Closing an energy window from both sides: 9 electrons in 8 orbitals of Si₄⁺ as a flat ring with equal angles and spacing 3.45 Å

Si₄⁺, as a flat ring with equal angles and spacing 3.45 Å. It lies in the xy plane. We keep 9 electrons in 8 localized ROHF/cc-pVDZ orbitals of the doublet, and freeze the other 46. Filled in the mean field: 1 = s(Si1), 2 = s(Si3), 3 = px(Si1) + py(Si2) − px(Si3) − py(Si4), 4 = pz(Si1) + pz(Si2) + pz(Si3) + pz(Si4). Half filled: 5 = px(Si1) − px(Si2) + px(Si3) − px(Si4). Empty: 6 = pz(Si1) − pz(Si3), 7 = px(Si1) + px(Si2) + px(Si3) + px(Si4), 8 = py(Si3).

H = Σ h_pq E_pq + ½ Σ (pq|rs)(E_pq E_rs − δ_qr E_ps), where E_pq = a_p†a_q + b_p†b_q, and a and b annihilate up and down electrons. Our bounds are for this finite model, defined by these rounded integrals, with h_pq = h_qp, (pq|rs) = (qp|rs) = (rs|pq) and all others zero. Repulsion integrals under 6 were replaced by their mean field. All energies are in millihartree.
h11 = −2290, h22 = −2290, h33 = −1986, h44 = −1790, h55 = −1878, h66 = −1927, h77 = −1815, h88 = −1894, h12 = 5, h13 = 81, h15 = 41, h17 = 91, h23 = 81, h25 = −41, h27 = −91, h46 = −45, h57 = −127
(11|11) = 415, (11|22) = 107, (11|33) = 207, (11|44) = 187, (11|55) = 200, (11|66) = 296, (11|77) = 202, (11|88) = 116, (22|22) = 415, (22|33) = 207, (22|44) = 187, (22|55) = 200, (22|66) = 175, (22|77) = 202, (22|88) = 335, (33|33) = 227, (33|44) = 189, (33|55) = 200, (33|66) = 194, (33|77) = 203, (33|88) = 194, (44|44) = 184, (44|55) = 180, (44|66) = 187, (44|77) = 182, (44|88) = 180, (55|55) = 198, (55|66) = 186, (55|77) = 198, (55|88) = 192, (66|66) = 258, (66|77) = 188, (66|88) = 163, (77|77) = 205, (77|88) = 195, (88|88) = 304
(13|13) = 21, (14|14) = 17, (15|15) = 26, (16|16) = 57, (17|17) = 22, (23|23) = 21, (24|24) = 17, (25|25) = 26, (26|26) = 20, (27|27) = 22, (28|28) = 66, (34|34) = 8, (35|35) = 40, (37|37) = 35, (45|45) = 6, (46|46) = 58, (56|56) = 6, (57|57) = 42, (58|58) = 17, (67|67) = 7, (78|78) = 20
(11|15) = 35, (11|17) = −11, (11|25) = 18, (11|27) = 12, (11|35) = 70, (11|37) = 65, (11|46) = 98, (11|57) = 43, (22|15) = −18, (22|17) = −12, (22|25) = −35, (22|27) = 11, (22|35) = −70, (22|37) = −65, (22|46) = −69, (22|57) = 43, (33|13) = −15, (33|15) = −12, (33|17) = −16, (33|23) = −15, (33|25) = 12, (33|27) = 16, (33|57) = 13, (44|13) = −9, (44|15) = −7, (44|17) = −10, (44|23) = −9, (44|25) = 7, (44|27) = 10, (66|15) = 14, (66|17) = −13, (66|25) = 6, (66|27) = 11, (66|35) = 26, (66|37) = 25, (66|46) = 51, (66|57) = 31, (77|13) = −10, (77|15) = −8, (77|17) = −12, (77|23) = −10, (77|25) = 8, (77|27) = 12, (88|15) = −17, (88|17) = −9, (88|25) = −17, (88|27) = 9, (88|35) = −48, (88|37) = −44, (88|46) = −51, (88|57) = 16
(13|15) = 20, (13|17) = 20, (14|16) = 31, (15|17) = 19, (15|35) = 10, (15|37) = 8, (15|46) = 15, (15|57) = 9, (16|56) = 6, (23|25) = −20, (23|27) = −20, (24|26) = −18, (25|27) = 19, (25|35) = 10, (25|37) = 8, (25|46) = 9, (25|57) = −9, (28|58) = −8, (28|78) = 6, (35|37) = 33, (35|46) = 38, (37|46) = 35, (46|57) = 10, (58|78) = −10

We want a narrow window on the energy E of the lowest doublet. Is the lower bound or the trial state more at fault? The variational 2-RDM (two-electron reduced density matrix) lower bound, or bootstrap, is a semidefinite program. Its unknowns are the one- and two-body moments (expectation values), and it minimizes ⟨H⟩ under conditions that the true state meets. The moments that it finds, the minimizer, need not be those of any state. They can be taken real, and averaged over spin rotations and the changes of orbitals' signs that leave H unchanged. For an open shell, averaging over rotations makes the program smaller but the bound weaker. We start with the sum rules ⟨N⟩ = 9, ⟨E_pq N⟩ = 9⟨E_pq⟩ and ⟨S²⟩ = ¾, and with ⟨O†O⟩ ≥ 0 for every O that removes two electrons (the P condition), adds two (Q) or moves one (G). At each step we try further conditions, going on to larger ones, up to a limit, if none gains much. We shortlist them by their results, and from that list keep the cheapest that gains at least two thirds as much as the best. We then try some larger trial states, and take the smallest that would gain more than that condition did. As if full CI were out of reach, we allow at most 1999 coefficients.

For orbital 1, say, α1 = a1†a1, β1 = b1†b1, α1′ = 1 − α1, n1 = E11, m1 = 2 − n1, q1 = n1 − 1, S1 is its spin, and z1, s1 and d1 project on zero, single and double occupation. A configuration lists the number of electrons in each orbital. The upper bound comes from a cheap configuration-interaction (CI) trial state, here CI in the configurations 22212000, 22102110, 22210020, 20212002, 22012020, 02212200, 02222100, 22201110, 22210002, 20212020 and 02212020, at −11803.041. Its main configurations, with their weights rounded down, are 22212000 90.6%, 22102110 4.3%, 22210020 2.3%, 20212002 0.71%, 22201110 0.62%, 02212200 0.59%. We start from the minimizer's likeliest configuration, and add others, now and later, in order of their gains in perturbation theory. Numbers are computed in floating point unless they are called proved. Proved bounds are rounded outwards. Unproved energies and gains can be off by 1 in their last digit, as we round them so that they add up. Working uses the printed numbers, an expectation value given without working uses the unrounded moments, and a 0 may be a small number rounded.

Step 1. P, Q and G give −11832.503, which leaves a gap of 29.462. We show a few of the moments, rounded, in units of 10⁻⁴. We mostly pick ones that differ a lot from the trial state's, or that a test below depends on.
moment | meaning | trial state | minimizer
n6 | electrons in orbital 6 | 641 | 3123
q5 | excess electrons in orbital 5 | 9451 | 7372
s4 | orbital 4 singly occupied | 9479 | 6801
m3n7 | holes in orbital 3 times electrons in orbital 7 | 561 | 2524
q5n7 | excess electrons in orbital 5 times electrons in orbital 7 | 41 | −645
E64 | an electron from orbital 4 to orbital 6 | 36 | 2956
E64² | a pair from orbital 4 to orbital 6 | 0 | −1621
Against the trial state, the minimizer changes the terms of H that move no electrons by +69.52. Among the others, it saves most on moving an electron from orbital 4 to orbital 6 (−14.68), then a pair from orbital 4 to orbital 6 (−9.40), then an electron from orbital 5 to orbital 7 (−7.85).

Erdahl's T1 condition is ⟨O†O + OO†⟩ ≥ 0 for any sum O of products of three annihilators. The three-body terms cancel. T2 is like T1, but for products of a creator followed by two annihilators. The negative eigenvalues of the whole T1 matrix, over spin orbitals, add up to −12807 in those units, with most weight on products of the orbitals 357 (13%), 456 (5%), 457 (5%) and 346 (5%). Those of T2 add up to −50738, led by 7†46 (3%), 7†37 (3%), 7†57 (2%) and 6†57 (2%).

To find the numbered tests, we scan thousands of simple inequalities at the minimizer, and pick a few that it breaks, favouring short ones with a large estimated gain.

(1) This tests the spins and occupations of orbitals 3, 5 and 7 with the T1 operators u = b3a5a7, v = a3a5b7 and w = a3a7b7, writing (u,v) for ⟨u†v + vu†⟩.
(u,u) = ⟨β3α5α7 + β3′α5′α7′⟩ = ⟨¼ m3 + ¼ n7 − ¼ m3q5 − ¼ m3n7 + ¼ q5n7 − ⅓ S3·S5 − ⅓ S3·S7 + ⅓ S5·S7⟩ = ¼(2218) + ¼(2186) − ¼(972) − ¼(2524) + ¼(−645) − ⅓(203) − ⅓(−551) + ⅓(−365) ≈ 60
(v,v) = ⟨α3α5β7 + α3′α5′β7′⟩ = ⟨¼ m3 + ¼ n7 − ¼ m3q5 − ¼ m3n7 + ¼ q5n7 + ⅓ S3·S5 − ⅓ S3·S7 − ⅓ S5·S7⟩ = ¼(2218) + ¼(2186) − ¼(972) − ¼(2524) + ¼(−645) + ⅓(203) − ⅓(−551) − ⅓(−365) ≈ 439
(w,w) = ⟨α3α7β7 + α3′α7′β7′⟩ = ⟨½ m3 + d7 − ½ m3n7⟩ = ½(2218) + 612 − ½(2524) = 459
(u,v) = ⟨−a3†b7†b3a7⟩ = ⟨⅔ S3·S7⟩ = ⅔(−551) ≈ −367
(u,w) = ⟨a3†b7†b3a5⟩ = ⟨−⅙ E75m3 + ⅓ E73E35⟩ = −⅙(6) + ⅓(364) ≈ 120
(v,w) = ⟨−a7†a5α3′ + a7†a5β7⟩ = ⟨½ E75n7 − ⅙ E75m3 − ⅙ E73E35⟩ = ½(284) − ⅙(6) − ⅙(364) ≈ 80
For O = 3u + 2v − w, (O,O) = 9(60) + 4(439) + 459 + 12(−367) − 6(120) − 4(80) = −2689, which is impossible. The trial state gives 636.

(2) An odd number of electrons in orbitals 3, 5 and 7 leaves a net spin. With Y = m3 − q5 − n7 and T = S3 + S5 + S7, Y + 2Tz is odd, so its square is at least 1, and averaging over rotations gives 3Y² + 4T² ≥ 3.
⟨Y²⟩ = ⟨1 + m3 + n7 + 2 z3 − s5 + 2 d7 − 2 m3q5 − 2 m3n7 + 2 q5n7⟩ = 10000 + 2218 + 2186 + 2(441) − 1200 + 2(612) − 2(972) − 2(2524) + 2(−645) = 7028
⟨T²⟩ = ⟨¾ s3 + ¾ s5 + ¾ s7 + 2 S3·S5 + 2 S3·S7 + 2 S5·S7⟩ = ¾(1335) + ¾(1200) + ¾(962) + 2(203) + 2(−551) + 2(−365) ≈ 1197
⟨3Y² + 4T² − 3⟩ = 3(7028) + 4(1197) − 30000 = −4128, which is impossible. The trial state gives 103.

T2′ extends T2 by letting each of its two squares add its own single annihilators, on any of the same orbitals, to O. Braces limit O to some orbitals. Three sets in braces give the orbitals for each of O's three factors. Doublet or quartet limits O to that spin. We can ask that a few orbitals have a positive reduced density matrix, with only the electron numbers and spins that the other orbitals can complete. Its higher moments are new unknowns, shared with any other condition on those orbitals. Three-positivity is ⟨O†O⟩ ≥ 0 for every O with terms of degree one and three, with the three-body moments as new unknowns.
A condition's cost is its number of Lagrange multipliers: one for an equation or inequality, and r(r + 1)/2 for each spin block with r rows, which makes 6304 for P, Q and G. Its least eigenvalue is that of its matrix at the current minimizer, in the moments' units, with a row for each distinct product of operators. Its gain is the rise in the bound when we add it and solve again. A density matrix has a row for each allowed state. Higher moments are chosen to make the least eigenvalue as large as possible, even where kept conditions share them.
To search for good orbitals for a type of condition, we estimate the gains of many choices, solve with up to three of the most promising, and list the best. Other candidates may just take the orbitals of a numbered test. In all we solve with 11 conditions, and list 7.
condition | cost | least eigenvalue | gain
T1 on {3,5,7} | 37 | −362 | 0.779
(2) for every choice of orbitals | 56 | – | 0.475
density matrix of {3,5,7} | 105 | −31 | 1.898
T1 on {3,5,7,8} | 220 | −397 | 1.208
doublet T2 on {4,6}†{5,7}{1,3,5,7} | 300 | −281 | 0.402
three-positivity on {3,5,7} | 1094 | −339 | 1.756
T2′ on {4,6,7}†{5,7}{3,5,6,7} | 1201 | −308 | 0.825
We keep the density matrix of {3,5,7}, and the gap falls to 27.564.

We can also lower the upper bound. The trial state has 13 coefficients, one for each spin-adapted configuration, and we try some with more.
trial state | coefficients | fall in energy
the same CI with 22211010, 22202100, 22101120 and 20102112 added | 20 | 2.937
CISD (up to two electrons moved from 22212000) | 278 | 6.811
multireference CISD (up to two electrons moved from 22212000 or 22102110) | 622 | 8.583
CI with at most three singly occupied orbitals | 1400 | 10.649
We move to the same CI with 22211010, 22202100, 22101120 and 20102112 added, at −11805.978, and the gap falls to 24.627.

Step 2.
moment | meaning | trial state | minimizer
d8 | py(Si3) doubly occupied | 86 | 448
q5 | excess electrons in orbital 5 | 9337 | 7481
s4 | orbital 4 singly occupied | 9026 | 6083
S7·S8 | spin correlation of orbital 7 and py(Si3) | 0 | 219
E64 | an electron from orbital 4 to orbital 6 | 1474 | 2912

The negative eigenvalues of T1 add up to −10040, led by 457 (7%), 248 (6%), 456 (6%) and 146 (6%). Those of T2 add up to −38365, led by 6†67 (2%), 6†46 (2%), 6†36 (2%) and 7†47 (2%).

(3) W = S4·S8 − 3 S7·S8 vanishes unless py(Si3) has an unpaired electron. If only orbital 4 has one too, W ≥ −¾, and if only 7 has, W ≥ −¾. If both have, W is −½ in the quartet and ½ ± ½√13 in the doublets. So, rounding down, W ≥ −(11/8) s8.
⟨(11/8) s8 + S4·S8 − 3 S7·S8⟩ = (11/8)(299) + (−215) − 3(219) ≈ −461, which is impossible. The trial state gives 0.

(4) The spin of orbital 7 can couple to py(Si3) only while that holds one electron, and S7·S8 is −¾ in a singlet and ¼ in a triplet. So S7·S8 ≤ ¼ s8.
⟨¼ s8 − S7·S8⟩ = ¼(299) − 219 ≈ −144, which is impossible. The trial state gives 0.

We solve with 9 conditions, and list 8.
condition | cost | least eigenvalue | gain
(4) alone | 1 | – | 0.240
density matrix of {7,8} | 15 | −72 | 0.240
density matrix of {4,7,8} | 105 | −18 | 0.240
(3) for every choice of orbitals | 336 | – | 0.104
density matrices of {2,5,7}, {2,7,8}, {3,7,8} and {5,7,8} | 420 | −19 | 1.108
T2′ on {4,6,7}†{5,6}{6,7} | 480 | −261 | 0.137
three-positivity on {3,5,7} | 1094 | 0 | 0.000
doublet T2 on {3,4,5,6,7}†{3,6}{4,6,7} | 1540 | −275 | 0.423
The last addition has cut the gain of three-positivity on {3,5,7} from 1.756 to 0.000. We keep the density matrices of {2,5,7}, {2,7,8}, {3,7,8} and {5,7,8}, and the gap falls to 23.519.

trial state | coefficients | fall in energy
CI with at most one singly occupied orbital | 280 | −11.218
multireference CISD (up to two electrons moved from 22212000 or 22102110) | 622 | 5.646
multireference CISD (up to two electrons moved from 22212000, 22102110 or 22210020) | 776 | 6.050
CISDTQ (up to four electrons moved from 22212000) | 1835 | 7.776
We move to multireference CISD (up to two electrons moved from 22212000 or 22102110), at −11811.624, and the gap falls to 17.873.

Step 3.
moment | meaning | trial state | minimizer
q5 | excess electrons in orbital 5 | 9188 | 7521
s4 | orbital 4 singly occupied | 8105 | 6202
S4·S5 | spin correlation of orbital 4 and orbital 5 | 5 | 321
E64 | an electron from orbital 4 to orbital 6 | 2882 | 2861
E64² | a pair from orbital 4 to orbital 6 | 0 | −1657
Against the trial state, the minimizer changes the terms of H that move no electrons by +47.36. Among the others, it saves most on moving an electron from orbital 4 to orbital 6 (−12.29), then a pair from orbital 4 to orbital 6 (−9.61), then an electron from orbital 3 to orbital 5 (−6.96).

The negative eigenvalues of T1 add up to −8834, led by 457 (8%), 346 (8%), 456 (6%) and 146 (6%). Those of T2 add up to −33975, led by 6†67 (3%), 6†46 (2%), 6†36 (2%) and 7†47 (2%).

(5) This tests the amplitude for moving a pair from orbital 4 to orbital 6 with the T1 operators u = a1a6b6, v = a1b4a6 and w = a1a4b4.
(u,u) = ⟨α1α6β6 + α1′α6′β6′⟩ = ⟨½ m1 + d6 − ½ m1n6⟩ = 519
(v,v) = ⟨α1β4α6 + α1′β4′α6′⟩ = ⟨¼ m1 + ¼ n6 − ¼ m1q4 − ¼ m1n6 + ¼ q4n6 − ⅓ S1·S4 + ⅓ S1·S6 − ⅓ S4·S6⟩ = 215
(w,w) = ⟨α1α4β4 + α1′α4′β4′⟩ = ⟨½ + ½ q4 − ½ s4 − ½ m1q4⟩ = 1393
(u,v) = ⟨b6†b4α1′ − b6†b4α6⟩ = ⟨−½ E64n6 + ⅓ E64m1 − ⅙ E61E14⟩ = 354
(u,w) = ⟨a6†b6†b4a4⟩ = ⟨½ E64²⟩ = −829
(v,w) = ⟨a6†a4α1′ − a6†a4β4⟩ = ⟨−½ E64 + ½ E64m4 + ⅙ E64m1 + ⅙ E61E14⟩ = −399
For O = 5u − 4v + 2w, (O,O) = 25(519) + 16(215) + 4(1393) − 40(354) + 20(−829) − 16(−399) = −2369, which is impossible. The trial state gives 563.

(6) Let T = S4 + S6, the spin of orbitals 4 and 6, and R = S − T. They must couple to spin ½, so T·S = ½(S² + T² − R²) is 0 if T² = 0, and otherwise has these ranges: T² = ¾, −¼ to ¾; T² = 2, −½ to 1. So T² − T·S ≥ 0.
⟨T·R⟩ = ⟨S1·S4 + S2·S4 + S3·S4 + S4·S5 + S4·S7 + S4·S8 + S1·S6 + S2·S6 + S3·S6 + S5·S6 + S6·S7 + S6·S8⟩ = −7 + (−1) + 271 + 321 + (−362) + 34 + 9 + (−22) + (−139) + 136 + 215 + 50 = 505
With T·S = T² + T·R, ⟨T² − T·S⟩ = ⟨−T·R⟩ = −505, which is impossible. The trial state gives 3.5.

We solve with 20 conditions, and list 9. From a long list like this one we also drop some at random, but never the best of all.
condition | cost | least eigenvalue | gain
(6) alone | 1 | – | 0.134
(5) with any coefficients | 6 | −54 | 0.123
(6) for every choice of orbitals | 28 | – | 0.206
T1 on {1,4,5,6} | 220 | −220 | 0.493
density matrix of {2,5,7,8} | 944 | −2.2 | 1.085
doublet T2 on {3,4,5,6,7}†{3,6}{4,6,7} | 1540 | −284 | 0.425
T1 on {1,3,4,5,6,7} | 2695 | −466 | 2.988
quartet T2 on {1,2,3,5,6,7} | 4095 | −116 | 1.547
T2′ on {1,4,5,6,7}†{4,6}{3,4,5,6,7} | 4908 | −395 | 1.392
We keep T1 on {1,3,4,5,6,7}, and the gap falls to 14.885.

trial state | coefficients | fall in energy
the same CI with 20202102, 22200102 and 20201112 added | 626 | 1.037
multireference CISD (up to two electrons moved from 22212000, 22102110 or 22202100) | 640 | 0.835
CI with at most three singly occupied orbitals | 1400 | 2.066
CISDTQ (up to four electrons moved from 22212000) | 1835 | 2.130
The condition gained more, so the trial state stays.

Step 4.
moment | meaning | trial state | minimizer
q5 | excess electrons in orbital 5 | 9188 | 7435
s4 | orbital 4 singly occupied | 8105 | 6665
m2n6 | holes in s(Si3) times electrons in orbital 6 | 61 | 618
E64 | an electron from orbital 4 to orbital 6 | 2882 | 3227
E64n8 | an electron from orbital 4 to orbital 6, times electrons in py(Si3) | 0 | 381

The negative eigenvalues of T1 add up to −3215, led by 268 (21%), 248 (5%), 378 (4%) and 578 (4%). Those of T2 add up to −18876, led by 2†24 (2%), 5†28 (2%), 2†25 (2%) and 2†26 (2%).

(7) This tests the amplitude for moving an electron from orbital 4 to orbital 6 with the T1 operators u = a2b6a8, v = a2b4a8 and w = b2a6a8.
(u,u) = ⟨α2β6α8 + α2′β6′α8′⟩ = ⟨½ m2 − ¼ m2n6 − ¼ m2n8 + ¼ n6n8 − ⅓ S2·S6 + ⅓ S2·S8 − ⅓ S6·S8⟩ = 3
(v,v) = ⟨α2β4α8 + α2′β4′α8′⟩ = ⟨¼ m2 + ¼ n8 − ¼ m2q4 − ¼ m2n8 + ¼ q4n8 − ⅓ S2·S4 + ⅓ S2·S8 − ⅓ S4·S8⟩ = 217
(w,w) = ⟨β2α6α8 + β2′α6′α8′⟩ = ⟨½ m2 − ¼ m2n6 − ¼ m2n8 + ¼ n6n8 − ⅓ S2·S6 − ⅓ S2·S8 + ⅓ S6·S8⟩ = −37, which is already impossible
(u,v) = ⟨−b6†b4α2′ + b6†b4α8⟩ = ⟨−⅓ E64m2 + ⅓ E64n8 + ⅙ E62E24 + ⅙ E84E68⟩ = 183
(u,w) = ⟨−a2†b6†b2a6⟩ = ⟨⅔ S2·S6⟩ = 1
(v,w) = ⟨−a6†b2†b4a2⟩ = ⟨⅙ E64m2 − ⅓ E62E24⟩ = −37
For O = 3u − 2v − w, (O,O) = 9(3) + 4(217) + (−37) − 12(183) − 6(1) + 4(−37) = −1492, which is impossible. The trial state gives 123.

We solve with 16 conditions, and list 9.
condition | cost | least eigenvalue | gain
(7) with any coefficients | 6 | −107 | 0.093
T1 on {2,4,6,8} | 220 | −132 | 0.219
T2 on {1,2,3,5}†{2,3,5}{2,5,7} | 1896 | −63 | 0.506
T1 on {1,2,3,5,7,8} | 2695 | −136 | 0.512
quartet T2 on {1,2,3,5,6,7} | 4095 | −101 | 1.325
doublet T2 on {2,3,4,5,7}†{2,3,5,7}{3,4,5,7} | 6670 | −133 | 0.531
doublet T2 on {1,2,3,5,7,8}†{2,5,7,8}{2,3,5,7,8} | 10440 | −191 | 1.421
T2 on {1,2,3,5,7}†{1,2,4}{1,3,4,5,6,7} | 15730 | −144 | 1.482
all of T1 | 15792 | −177 | 1.829
We keep quartet T2 on {1,2,3,5,6,7}, and the gap falls to 13.560.

trial state | coefficients | fall in energy
the same CI with 20202102, 22200102 and 20201112 added | 626 | 1.037
the same CI with 20202102, 22200102, 20201112, 20210022, 02210220, 20112012, 00212202 and 20211012 added | 633 | 1.602
CI with at most three singly occupied orbitals | 1400 | 2.066
CISDTQ (up to four electrons moved from 22212000) | 1835 | 2.130
We move to the same CI with 20202102, 22200102, 20201112, 20210022, 02210220, 20112012, 00212202 and 20211012 added, at −11813.226, and the gap falls to 11.958.

Step 5.
moment | meaning | trial state | minimizer
q5 | excess electrons in orbital 5 | 9055 | 7605
m2n8 | holes in s(Si3) times electrons in py(Si3) | 351 | 692
S4·S6 | spin correlation of orbital 4 and orbital 6 | 0 | −379
E64 | an electron from orbital 4 to orbital 6 | 3441 | 3240
E64n8 | an electron from orbital 4 to orbital 6, times electrons in py(Si3) | 94 | 359
Against the trial state, the minimizer changes the terms of H that move no electrons by +36.82. Among the others, it saves most on moving an electron from orbital 4 to orbital 6 (−11.25), then an electron from orbital 3 to orbital 5 (−5.75), then a pair from orbital 4 to orbital 6 (−5.36).

The negative eigenvalues of T1 add up to −2702, led by 268 (24%), 248 (7%), 357 (5%) and 278 (4%). Those of T2 add up to −12489, led by 8†48 (3%), 5†28 (3%), 2†24 (3%) and 4†28 (3%).

(8) This tests the amplitude for moving an electron from orbital 4 to orbital 6 with the T1 operators u = a2b6a8, v = a2b4a8 and w = b2a4a8.
(u,u) = ⟨α2β6α8 + α2′β6′α8′⟩ = ⟨½ m2 − ¼ m2n6 − ¼ m2n8 + ¼ n6n8 − ⅓ S2·S6 + ⅓ S2·S8 − ⅓ S6·S8⟩ = 29
(v,v) = ⟨α2β4α8 + α2′β4′α8′⟩ = ⟨¼ m2 + ¼ n8 − ¼ m2q4 − ¼ m2n8 + ¼ q4n8 − ⅓ S2·S4 + ⅓ S2·S8 − ⅓ S4·S8⟩ = 267
(w,w) = ⟨β2α4α8 + β2′α4′α8′⟩ = ⟨¼ m2 + ¼ n8 − ¼ m2q4 − ¼ m2n8 + ¼ q4n8 − ⅓ S2·S4 − ⅓ S2·S8 + ⅓ S4·S8⟩ = 56
(u,v) = ⟨−b6†b4α2′ + b6†b4α8⟩ = ⟨−⅓ E64m2 + ⅓ E64n8 + ⅙ E62E24 + ⅙ E84E68⟩ = 221
(u,w) = ⟨−a2†b6†b2a4⟩ = ⟨⅙ E64m2 − ⅓ E62E24⟩ = −43
(v,w) = ⟨−a2†b4†b2a4⟩ = ⟨⅔ S2·S4⟩ = −7
For O = 3u − 2v + w, (O,O) = 9(29) + 4(267) + 56 − 12(221) + 6(−43) − 4(−7) = −1497, which is impossible. The trial state gives 87.

We solve with 8 conditions, and list 6.
condition | cost | least eigenvalue | gain
T1 on {2,4,6,8} | 220 | −141 | 0.362
T1 on {2,4,5,6,7,8} | 2695 | −151 | 0.579
T2′ on {2,3,4,5,6,7}†{3,5,7}{3,4,5,7} | 5919 | −177 | 0.900
all of T1 | 15792 | −175 | 1.715
three-positivity on {3,4,5,6,7} | 21330 | −142 | 1.977
T2 on {2,3,4,5,6,7}†{3,4,6,7}{2,3,4,5,6,7} | 22098 | −271 | 1.414
We keep all of T1, and the gap falls to 10.243.

trial state | coefficients | fall in energy
the same CI with 21201102, 10202112 and 20211210 added | 639 | 0.148
CISDT (up to three electrons moved from 22212000) | 984 | −1.122
CI with at most three singly occupied orbitals | 1400 | 0.464
CISDTQ (up to four electrons moved from 22212000) | 1835 | 0.528
The condition gained more, so the trial state stays.

We stop here, at our limit of five steps.

These five additions cost 23107. Leaving out each addition in turn would lose 0.112, 0.421, 0.000, 1.211 and 1.715. So T1 on {1,3,4,5,6,7} could now be dropped. For comparison, with the last trial state, P, Q and G would leave 12.363 with all of T1 at a cost of 15792, or 2.684 with all of T2′ at a cost of 164856.

For the member of the multiplet with Sz = S, which S₊ annihilates, instead of the average over rotations, P, Q and G alone would cost 18200 and leave an energy gap of 15.330.

For the conditions that we kept, the Lagrange multipliers write H as a constant plus terms with nonnegative expectation values (a sum-of-squares certificate, too long to print). Rounding them and the trial state, checking in exact arithmetic and rounding the result outwards proves −11823.470 ≤ E ≤ −11813.225.
Evaluating the certificate in the trial state shows where the remaining gap is, rounded so as to add up: 1.525 in Q, 4.426 in G, 0.220 in the density matrix of {3,5,7}, 0.479 in the density matrices of {2,5,7}, {2,7,8}, {3,7,8} and {5,7,8}, 0.517 in quartet T2 on {1,2,3,5,6,7} and 3.076 in all of T1. The other conditions have under 0.001 each. Full CI, which is affordable here, gives −11813.792, so 0.566 of the gap is the trial state's own error.